Two spinless fermions in a double well, in one dimension

Two spinless fermions (ħ = m = 1) move in the continuum on the whole line, in the potential v(x) = −4.5 exp(−(x + 1)²) − 4 exp(−(x − 1)²). They have the Gaussian repulsion w(r) = 4 exp(−r²). E is the lowest level, and E′ the second level.

Bounds, including those on v and orbital energies, are rounded outwards (lower ones down, upper ones up). Gaps come from the printed numbers.

Cutting the line at ±15 with Neumann conditions can only lower E, and v ≥ −0.001 outside. With one or two particles out there, their repulsion dropped and the rest bounded as below, the energy is at least −3.565 − 0.001 = −3.566 or −2 × 0.001 = −0.002. So a lower bound for |x| < 15 holds on the whole line, up to −3.566.

Inside the cuts, orbitals 1 to 4 have energies of at least −3.565, −2.885, −1.456, −0.420. Dropping w gives E ≥ −3.565 − 2.885 = −6.450.

A preliminary trial state gives E ≤ −6.06. Bazley's inequality w ≥ P[P(w + c)⁻¹P]⁻¹P − c holds for any projection P and shift c > 0. If P keeps the orbital products with energy under the cutoff −6.06 + c, all others stay at or above −6.06, and a finite matrix gives the bound. For the orbitals (1,2) alone, ⟨w⟩ ≈ 1.366 − 0.832 ≈ 0.534 would become 1/0.7628 − 1 ≈ 0.311 at c = 1. The cutoff −5.06 keeps one state and gives −6.139. The best trial state's main configurations in the first eight orbitals have these uncertified weights.
orbitals | energy | in that matrix's lowest state | in the best trial state
(1,2) | −3.565 − 2.885 = −6.450 | 1.0000 | 0.9526
(2,3) | −2.885 − 1.456 = −4.341 | left out | 0.0328
(1,3) | −3.565 − 1.456 = −5.021 | left out | 0.0065
(1,4) | −3.565 − 0.420 = −3.985 | left out | 0.0041
(3,4) | −1.456 − 0.420 = −1.876 | left out | 0.0014
all others | – | under 0.0005 | 0.0026

Rayleigh–Ritz with walls at ±15 gives upper bounds, and gaps are relative to w's effect, 0.384.
c | cutoff | Neumann states | lower | upper | gap | time
1 | −5.06 | 1 | −6.14 | −5.91 | 60% | 30 ms
2 | −4.06 | 3 | −6.084 | −6.030 | 14% | 30 ms
3 | −3.06 | 14 | −6.074 | −6.047 | 7.0% | 30 ms
5 | −1.06 | 51 | −6.0673 | −6.0616 | 1.5% | 40 ms
7 | 0.94 | 141 | −6.0663 | −6.0650 | 0.34% | 60 ms
10 | 3.94 | 359 | −6.06608 | −6.06596 | 0.031% | 0.16 s
20 | 13.94 | 1080 | −6.066060 | −6.066048 | 0.0031% | 1.7 s
So −6.066060 ≤ E ≤ −6.066048. Removing one particle leaves one particle in [−3.56489, −3.56488], costing 2.501158 to 2.501180.

The same method encloses the other states.
state | bound without w (inside the cuts) | main orbitals and weight | lower | upper | minus E
second level | −5.021 | (1,3), 86% | −4.3821648 | −4.3821577 | [1.6838832, 1.6839023]
third level | −4.341 | (2,3), 58% | −3.688015 | −3.687991 | [2.378033, 2.378069]

Other repulsions give:
w | E | E′ − E
0.4 exp(−r²) | [−6.39801, −6.39800] | [1.46773, 1.46779]
exp(−r²) | [−6.32782, −6.32781] | [1.52004, 1.52024]
2 exp(−r²) | [−6.22632, −6.22618] | [1.59177, 1.59228]
6 exp(−r²) | [−5.94403, −5.94386] | [1.72782, 1.72812]